Choosing N-representability conditions beyond P, Q and G: 6 electrons in 6 orbitals of triplet meta-xylylene with its C8–H16 bond stretched to 1.40 Å

Triplet meta-xylylene (C₈H₈, SMILES [CH2]c1cccc([CH2])c1, with its heavy atoms numbered from the left), with its C8–H16 bond stretched from 1.08 to 1.40 Å. Bond lengths in Å: C2–C3 1.43; C2–C8 1.41. We keep 6 electrons in 6 delocalized ROHF/6-31G orbitals of the triplet, named by their main parts, and freeze the other 50. Filled in the mean field: 1 = σ(C8–H16), 2 = π(C3–C2–C8). Half filled: 3 = p(C1) + p(C7), 4 = p(C1) − p(C7). Empty: 5 = π*(C3–C2–C8), 6 = σ*(C8–H16).

H = Σ h_pq E_pq + ½ Σ (pq|rs)(E_pq E_rs − δ_qr E_ps), where E_pq = a_p†a_q + b_p†b_q, and a and b annihilate up and down electrons. Our bounds are for this finite model, defined by these rounded integrals, with h_pq = h_qp, (pq|rs) = (qp|rs) = (rs|pq) and all others zero. Repulsion integrals under 5 were replaced by their mean field. All energies are in millihartree.
h11 = −2078, h22 = −1751, h33 = −1357, h44 = −1233, h55 = −1358, h66 = −1540, h16 = −153, h23 = 54, h24 = −66, h25 = 83, h34 = −96, h35 = 99, h45 = −8
(11|11) = 590, (11|22) = 260, (11|33) = 233, (11|44) = 185, (11|55) = 272, (11|66) = 575, (22|22) = 377, (22|33) = 237, (22|44) = 228, (22|55) = 396, (22|66) = 267, (33|33) = 304, (33|44) = 274, (33|55) = 247, (33|66) = 234, (44|44) = 270, (44|55) = 236, (44|66) = 184, (55|55) = 436, (55|66) = 281, (66|66) = 603
(12|12) = 6, (13|13) = 6, (15|15) = 8, (16|16) = 163, (23|23) = 32, (24|24) = 29, (25|25) = 88, (26|26) = 5, (34|34) = 140, (35|35) = 33, (45|45) = 29, (56|56) = 7
(11|16) = 5, (11|23) = −43, (11|24) = 9, (11|25) = 13, (11|35) = −45, (11|45) = 5, (22|16) = 53, (22|25) = −74, (22|34) = 57, (22|35) = −5, (33|16) = 31, (33|23) = 10, (33|24) = 33, (33|35) = 10, (33|45) = 33, (44|16) = 16, (44|23) = 17, (44|24) = 15, (44|35) = 17, (44|45) = 16, (55|16) = 60, (55|25) = −88, (55|34) = 63, (66|23) = −47, (66|24) = 7, (66|25) = 14, (66|35) = −49
(12|13) = −6, (12|15) = 6, (12|26) = 5, (12|36) = −5, (12|56) = 6, (13|15) = −7, (13|56) = −6, (15|26) = 5, (15|36) = −5, (15|56) = 7, (16|23) = −21, (16|25) = 8, (16|35) = −22, (23|24) = 18, (23|25) = −8, (23|34) = 43, (23|35) = 30, (23|45) = 17, (24|25) = −7, (24|34) = 30, (24|35) = 17, (24|45) = 27, (25|34) = −11, (25|35) = −6, (25|45) = −5, (26|56) = 5, (34|35) = 44, (34|45) = 29, (35|45) = 19, (36|56) = −5

How cheaply can we bound the energy E of the lowest triplet to within 1.5? The variational 2-RDM (two-electron reduced density matrix) lower bound, or bootstrap, is a semidefinite program. Its unknowns are the one- and two-body moments (expectation values), and it minimizes ⟨H⟩ under conditions that the true state meets. The moments that it finds, the minimizer, need not be those of any state. They can be taken real, and averaged over spin rotations and the changes of orbitals' signs that leave H unchanged. For an open shell, averaging over rotations makes the program smaller but the bound weaker. We start with the sum rules ⟨N⟩ = 6, ⟨E_pq N⟩ = 6⟨E_pq⟩ and ⟨S²⟩ = 2, and with ⟨O†O⟩ ≥ 0 for every O that removes two electrons (the P condition), adds two (Q) or moves one (G). At each step we try further conditions, going on to larger ones, up to a limit, if none gains much. We shortlist them by their results, and from that list keep the cheapest that meets the target, or else the cheapest that gains at least half as much as the best.

For orbital 1, say, α1 = a1†a1, β1 = b1†b1, α1′ = 1 − α1, n1 = E11, m1 = 2 − n1, S1 is its spin, and z1, s1 and d1 project on zero, single and double occupation. A configuration lists the number of electrons in each orbital. The upper bound comes from a truncated configuration-interaction (CI) trial state, here CISD (up to two electrons moved from 221100), at −6462.41. Its main configurations, with their weights rounded down, are 221100 94.7%, 021102 1.8%, 211110 1.7%, 201120 0.98%, 210210 0.14%, 212010 0.14%. We build several such states with the help of full CI, which is affordable here, and pick one with a small error. Full CI also guides the search, by showing how much is left to gain. Numbers are computed in floating point unless they are called proved. Proved bounds are rounded outwards. Unproved energies and gains can be off by 1 in their last digit, as we round them so that they add up. Working uses the printed numbers, an expectation value given without working uses the unrounded moments, and a 0 may be a small number rounded.

Step 1. P, Q and G give −6468.74, which leaves a gap of 6.33. We show a few of the moments, rounded, in units of 10⁻⁴. We mostly pick ones that differ a lot from the trial state's, or that a test below depends on.
moment | meaning | trial state | minimizer
d6 | σ*(C8–H16) doubly occupied | 183 | 216
z2 | π(C3–C2–C8) empty | 101 | 234
S1·S4 | spin correlation of σ(C8–H16) and orbital 4 | 1 | 94
S3·S6 | spin correlation of orbital 3 and σ*(C8–H16) | 0 | 77
S4·S6 | spin correlation of orbital 4 and σ*(C8–H16) | 0 | 104
E52 | an electron from π(C3–C2–C8) to π*(C3–C2–C8) | −55 | −81
E52² | a pair from π(C3–C2–C8) to π*(C3–C2–C8) | −1928 | −2330
Against the trial state, the minimizer changes the terms of H that move no electrons by +11.8. Among the others, it saves most on moving an electron from π(C3–C2–C8) to π*(C3–C2–C8) (−4.3), then a pair from π(C3–C2–C8) to π*(C3–C2–C8) (−3.5), then a pair from σ(C8–H16) to σ*(C8–H16) (−3.2).

Erdahl's T1 condition is ⟨O†O + OO†⟩ ≥ 0 for any sum O of products of three annihilators. The three-body terms cancel. T2 is like T1, but for products of a creator followed by two annihilators. The negative eigenvalues of the whole T1 matrix, over spin orbitals, add up to −2361 in those units, with most weight on products of the orbitals 235 (19%), 245 (17%), 146 (11%) and 136 (8%). Those of T2 add up to −9609, led by 5†35 (6%), 2†23 (6%), 5†25 (6%) and 2†25 (6%).

To find the numbered tests, we scan thousands of simple inequalities at the minimizer, and pick a few that it breaks, favouring short ones with a large estimated gain. For contrast, we sometimes add one that it meets.

(1) The spin of orbital 4 can couple to σ*(C8–H16) only while that holds one electron, and S4·S6 is −¾ in a singlet and ¼ in a triplet. So S4·S6 ≤ ¼ s6.
⟨¼ s6 − S4·S6⟩ = ¼(12) − 104 = −101, which is impossible. The trial state gives 2.9.

(2) X = β1′ + β4 + α6 − α1′ − β6 takes integer values, so X(X − 1) ≥ 0.
⟨½X(X − 1)⟩ = ⟨α1′ + β6 − α1′β1′ − α1′β4 + β1′β4 − α1′α6 + β1′α6 + α1′β6 − β1′β6 + β4α6 − β4β6 − α6β6⟩ = 224 + 222 − 220 − 147 + 84 − 222 + 219 + 219 − 222 + 80 − 149 − 216 = −128, which is impossible. The trial state gives 3.8.

T2′ extends T2 by letting each of its two squares add its own single annihilators, on any of the same orbitals, to O. Braces limit O to some orbitals. Three sets in braces give the orbitals for each of O's three factors. Doublet or quartet limits O to that spin. We can ask that a few orbitals have a positive reduced density matrix, with only the electron numbers and spins that the other orbitals can complete. Its higher moments are new unknowns, shared with any other condition on those orbitals.
A condition's cost is its number of Lagrange multipliers: one for an equation or inequality, and r(r + 1)/2 for each spin block with r rows, which makes 2034 for P, Q and G. Its least eigenvalue is that of its matrix at the current minimizer, in the moments' units, with a row for each distinct product of operators. Its gain is the rise in the bound when we add it and solve again. A density matrix has a row for each allowed state. Higher moments are chosen to make the least eigenvalue as large as possible, even where kept conditions share them.
To search for good orbitals for a type of condition, we estimate the gains of many choices, solve with up to three of the most promising, and list the best. Other candidates may just take the orbitals of a numbered test. In all we solve with 13 conditions, and list 7.
condition | cost | least eigenvalue | gain
(1) for every choice of orbitals | 30 | – | 0.84
(2) for every choice of orbitals | 60 | – | 0.72
density matrix of {1,4,6} | 103 | −13 | 0.36
T1 on {2,5}{2,3,5}{2,4,5} | 115 | −123 | 2.07
quartet T2 on {2,3,4,5} | 300 | −193 | 1.56
doublet T2 on {2,5}†{2,4}{2,3,4,5} | 300 | −143 | 1.02
T2′ on {2,5}†{2,5}{3,4} | 336 | −179 | 1.51
We keep T1 on {2,5}{2,3,5}{2,4,5}, and the gap falls to 4.26.

Step 2.
moment | meaning | trial state | minimizer
d6 | σ*(C8–H16) doubly occupied | 183 | 215
z1 | σ(C8–H16) empty | 183 | 218
m1n5 | holes in σ(C8–H16) times electrons in π*(C3–C2–C8) | 7 | 221
n5n6 | electrons in π*(C3–C2–C8) times electrons in σ*(C8–H16) | 6 | 217
E61² | a pair from σ(C8–H16) to σ*(C8–H16) | −2630 | −2813

The negative eigenvalues of T1 add up to −1339, led by 136 (10%), 336 (9%), 146 (8%) and 156 (6%). Those of T2 add up to −5205, led by 6†16 (5%), 1†16 (4%), 3†16 (4%) and 6†36 (3%).

(3) The spin of σ*(C8–H16) can't pair fully with σ(C8–H16) and π*(C3–C2–C8) at once. They have spin j ≤ 1, and its product with a spin ½ is at least −(j + 1)/2. So S6·(S1 + S5) ≥ −s6.
⟨s6 + S1·S6 + S5·S6⟩ = 11 + (−5) + (−24) = −18, which is impossible. The trial state gives 2.2.

(4) This tests the amplitude for moving two electrons from σ(C8–H16) and orbital 3 to π*(C3–C2–C8) and σ*(C8–H16) with the T2 operators u = b1†a1a6, v = b2†a1a5 and w = b5†a1a3, writing (u,v) for ⟨u†v + vu†⟩.
(u,u) = ⟨α1β1′α6 + α1′β1α6′⟩ = ⟨α1′ − α1′β1′ − α1′α6 + β1′α6⟩ = 221 − 218 − 220 + 217 = 0
(v,v) = ⟨α1β2′α5 + α1′β2α5′⟩ = ⟨α1′ − α1′β2′ − α1′α5 + β2′α5⟩ = 221 − 54 − 50 + 209 = 326
(w,w) = ⟨α1α3β5′ + α1′α3′β5⟩ = ⟨α3 − α1′α3 + α1′β5 − α3β5⟩ = 5005 − 79 + 61 − 148 = 4839
(u,v) = ⟨−a6†b2†b1a5⟩ = 49
(u,w) = ⟨−a6†b5†b1a3⟩ = −220
(v,w) = ⟨−a5†b5†b2a3⟩ = −10
For O = 20u − 3v + w, (O,O) = 400(0) + 9(326) + 4839 − 120(49) + 40(−220) − 6(−10) = −6847, which is impossible. The trial state gives 4946. Mixing in 6847/11793 ≈ 58% of the trial state would repair it, so alone it can close at most that much of the gap.

Three-positivity is ⟨O†O⟩ ≥ 0 for every O with terms of degree one and three, with the three-body moments as new unknowns.
We solve with 27 conditions, and list 12.
condition | cost | least eigenvalue | gain
(4) alone | 1 | – | 0.20
(3) alone | 1 | – | 0.02
(4) with any coefficients | 6 | −17 | 0.28
density matrix of {1,5,6} | 103 | −2.3 | 0.27
T2′ on {1,3,4}†{1}{6} | 111 | −69 | 0.08
T1 on {6}{1,5}{1,3,4,5,6} | 120 | −72 | 0.42
doublet T2 on {3,4,5,6}†{6}{1,2} | 136 | −69 | 0.15
quartet T2 on {1,3,5,6} | 300 | −21 | 0.35
T1 on {1,2,3,5,6} | 875 | −78 | 1.23
T2 on {1,2,3,5,6}†{1}{2,3,5,6} | 1030 | −57 | 0.74
three-positivity on {1,5,6} | 1094 | −22 | 0.26
T1 on {1,2,4}{1,3,6}{2,5,6} | 1099 | −75 | 1.49
We keep T1 on {1,2,3,5,6}, and the gap falls to 3.03.

Step 3.
moment | meaning | trial state | minimizer
m1n6 | holes in σ(C8–H16) times electrons in σ*(C8–H16) | 741 | 824
S1·S4 | spin correlation of σ(C8–H16) and orbital 4 | 1 | 58
S4·S6 | spin correlation of orbital 4 and σ*(C8–H16) | 0 | 59
E52² | a pair from π(C3–C2–C8) to π*(C3–C2–C8) | −1928 | −2169
E61² | a pair from σ(C8–H16) to σ*(C8–H16) | −2630 | −2787

The negative eigenvalues of T1 add up to −705, led by 146 (24%), 245 (10%), 136 (9%) and 134 (6%). Those of T2 add up to −2354, led by 4†16 (7%), 1†14 (7%), 6†46 (7%) and 6†16 (4%).

(5) X = β4 + α6 − α1′ takes integer values, so X(X − 1) ≥ 0.
⟨½X(X − 1)⟩ = ⟨α1′ − α1′β4 − α1′α6 + β4α6⟩ = 212 − 137 − 209 + 98 = −36, which is impossible. The trial state gives 1.

We solve with 16 conditions, and list 7.
condition | cost | least eigenvalue | gain
(5) for every choice of orbitals | 60 | – | 0.16
density matrix of {1,4,6} | 103 | −7.6 | 0.20
T1 on {1,4}{2,3,4}{3,4,5} | 345 | −34 | 0.38
T1 on {1,2,3,4,5} | 875 | −43 | 0.57
doublet T2 on {4,6}†{1,3,5}{2,3,4,6} | 1081 | −76 | 0.34
three-positivity on {1,4,6} | 1094 | −43 | 0.20
T2′ on {1,3,4,5,6}†{1,4}{1,6} | 1155 | −100 | 0.27
We keep T1 on {1,4}{2,3,4}{3,4,5}, and the gap falls to 2.65.

Step 4. The unit is now 10⁻⁵.
moment | meaning | trial state | minimizer
m2 | holes in π(C3–C2–C8) | 4326 | 5174
m1n6 | holes in σ(C8–H16) times electrons in σ*(C8–H16) | 7412 | 8160
S4·S6 | spin correlation of orbital 4 and σ*(C8–H16) | −2 | 734
E52 | an electron from π(C3–C2–C8) to π*(C3–C2–C8) | −554 | −737
E61² | a pair from σ(C8–H16) to σ*(C8–H16) | −26301 | −27741
Against the trial state, the minimizer changes the terms of H that move no electrons by +6.86. Among the others, it saves most on moving a pair from σ(C8–H16) to σ*(C8–H16) (−2.35), then an electron from π(C3–C2–C8) to π*(C3–C2–C8) (−2.20), then a pair from π(C3–C2–C8) to π*(C3–C2–C8) (−1.66).

The negative eigenvalues of T1 add up to −4189, led by 146 (39%), 136 (17%), 245 (6%) and 235 (5%). Those of T2 add up to −13091, led by 6†46 (17%), 4†16 (12%), 6†36 (9%) and 3†16 (5%).

(6) Let T = S4 + S5, the spin of orbital 4 and π*(C3–C2–C8), and R = S − T. They must couple to spin 1, so T·S = ½(S² + T² − R²) is 0 if T² = 0, and otherwise has these ranges: T² = ¾, −½ to 1; T² = 2, −1 to 2. So 2 + 4 T² − 5 T·S ≥ 0.
⟨T²⟩ = ⟨¾ s4 + ¾ s5 + 2 S4·S5⟩ = ¾(99107) + ¾(2584) + 2(−603) ≈ 75062
⟨T·R⟩ = ⟨S1·S4 + S2·S4 + S3·S4 + S4·S6 + S1·S5 + S2·S5 + S3·S5 + S5·S6⟩ = 51 + (−465) + 24694 + 734 + 12 + 585 + (−668) + (−88) = 24855
With T·S = T² + T·R, ⟨2 + 4 T² − 5 T·S⟩ = ⟨2 − T² − 5 T·R⟩ = 200000 − 75062 − 5(24855) = 663, so it holds. The trial state gives 2155.

(7) This tests the amplitude for moving two electrons from σ(C8–H16) and σ*(C8–H16) to orbital 4 and π*(C3–C2–C8) with the T2 operators u = a4†a1a6 and v = b6†b5a6.
(u,u) = ⟨α1α4′α6 + α1′α4α6′⟩ = ⟨α6 + α1′α4 − α1′α6 − α4α6⟩ = 2075 + 1066 − 2072 − 1305 = −236, which is already impossible
(v,v) = ⟨β5α6β6′ + β5′α6′β6⟩ = ⟨β6 + β5α6 − β5β6 − α6β6⟩ = 2075 + 144 − 85 − 1985 = 149
(u,v) = ⟨a4†b5†b6a1⟩ = −45
For O = 8u + v, (O,O) = 64(−236) + 149 + 16(−45) = −15675, which is impossible. The trial state gives 741.

We solve with 19 conditions, and list 9.
condition | cost | least eigenvalue | gain
(6) alone | 1 | – | 0.00
doublet T2 on {4}†{1}{6} | 3 | −684 | 0.08
T2 on {4,6}†{6}{1,5} | 46 | −686 | 0.08
quartet T2 on {1,3,5,6} | 300 | −29 | 0.01
T2′ on {1,4,6} | 606 | −913 | 0.08
T1 on {1,2,3,4,5} | 875 | −159 | 0.19
T2′ on {2,3,4,5}†{3,4,5}{3,4,5} | 1068 | −127 | 0.14
T2′ on {1,2,3,4,5,6}†{1,6}{1,5,6} | 2001 | −957 | 0.12
all of T1 | 2695 | −969 | 0.74
We keep all of T1, and the gap falls to 1.91.

Step 5. The unit is now 10⁻⁴.
moment | meaning | trial state | minimizer
m2 | holes in π(C3–C2–C8) | 433 | 504
n5 | electrons in π*(C3–C2–C8) | 424 | 484
m2n5 | holes in π(C3–C2–C8) times electrons in π*(C3–C2–C8) | 609 | 695
E52 | an electron from π(C3–C2–C8) to π*(C3–C2–C8) | −55 | −65
E61² | a pair from σ(C8–H16) to σ*(C8–H16) | −2630 | −2769

The whole T1 matrix has hardly any negative part. The negative eigenvalues of T2 add up to −104, led by 3†25 (7%), 5†35 (6%), 3†44 (6%) and 4†33 (5%).

We solve with 10 conditions, and list 5.
condition | cost | least eigenvalue | gain
quartet T2 on {1,2,3,4} | 300 | 6.4 | 0.00
T1 on {1,2,3,4,5} | 875 | 0.01 | 0.00
three-positivity on {1,2,3} | 1094 | 2.9 | 0.00
three-positivity on {2,3,4,5} | 5732 | −9.0 | 0.25
T2 on {2,3,4,5,6}†{3,4,5}{2,3,4,5,6} | 6600 | −13 | 0.13
The last addition has cut the gain of T1 on {1,2,3,4,5} from 0.19 to 0.00. We keep three-positivity on {2,3,4,5}, and the gap falls to 1.66.

Step 6.
moment | meaning | trial state | minimizer
m1 | holes in σ(C8–H16) | 377 | 413
m2 | holes in π(C3–C2–C8) | 433 | 488
n5 | electrons in π*(C3–C2–C8) | 424 | 472
E52 | an electron from π(C3–C2–C8) to π*(C3–C2–C8) | −55 | −63
E61² | a pair from σ(C8–H16) to σ*(C8–H16) | −2630 | −2770

The negative eigenvalues of T2 add up to −58, led by 6†16 (12%), 3†25 (11%), 1†16 (9%) and 5†25 (4%).

We solve with 10 conditions, and list 7.
condition | cost | least eigenvalue | gain
quartet T2 on {1,2,3,5,6} | 1275 | −0.40 | 0.01
density matrices of {1,2,5,6} and {1,3,5,6} | 1626 | −0.07 | 0.05
quartet T2 | 4095 | −1.0 | 0.02
three-positivity on {1,2,5,6} | 5732 | −0.50 | 0.01
T2′ on {1,2,3,5,6} | 10455 | −5.1 | 0.08
T2′ on {1,2,3,4,5,6}†{1,2,3,5,6}{1,2,3,5,6} | 15033 | −5.4 | 0.13
all of T2 | 27531 | −4.0 | 0.19
We keep all of T2, and the gap falls to 1.47.

These six additions cost 37293, and meet the target. Leaving out each addition in turn would lose 0.00, 0.00, 0.00, 0.00, 0.08 and 0.19. So all of T1, the costliest that the target can spare, could now be dropped, which would save 2695 and leave a gap of 1.47. For comparison, P, Q and G would leave 1.91 with all of T1 at a cost of 2695, or 1.34 with all of T2′ at a cost of 30201.

For the member of the multiplet with Sz = S, which S₊ annihilates, instead of the average over rotations, P, Q and G alone would cost 5772 and leave an energy gap of 2.24.

For the conditions that we kept, the Lagrange multipliers write H as a constant plus terms with nonnegative expectation values (a sum-of-squares certificate, too long to print). Rounding them and the trial state, checking in exact arithmetic and rounding the result outwards proves −6463.89 ≤ E ≤ −6462.41.
Evaluating the certificate in the trial state shows where the remaining gap is, rounded so as to add up: 0.07 in P, 0.08 in Q, 0.50 in G, 0.03 in all of T1, 0.25 in three-positivity on {2,3,4,5} and 0.54 in all of T2. The other conditions have under 0.01 each. Full CI gives −6463.65, so 1.24 of the gap is the trial state's own error.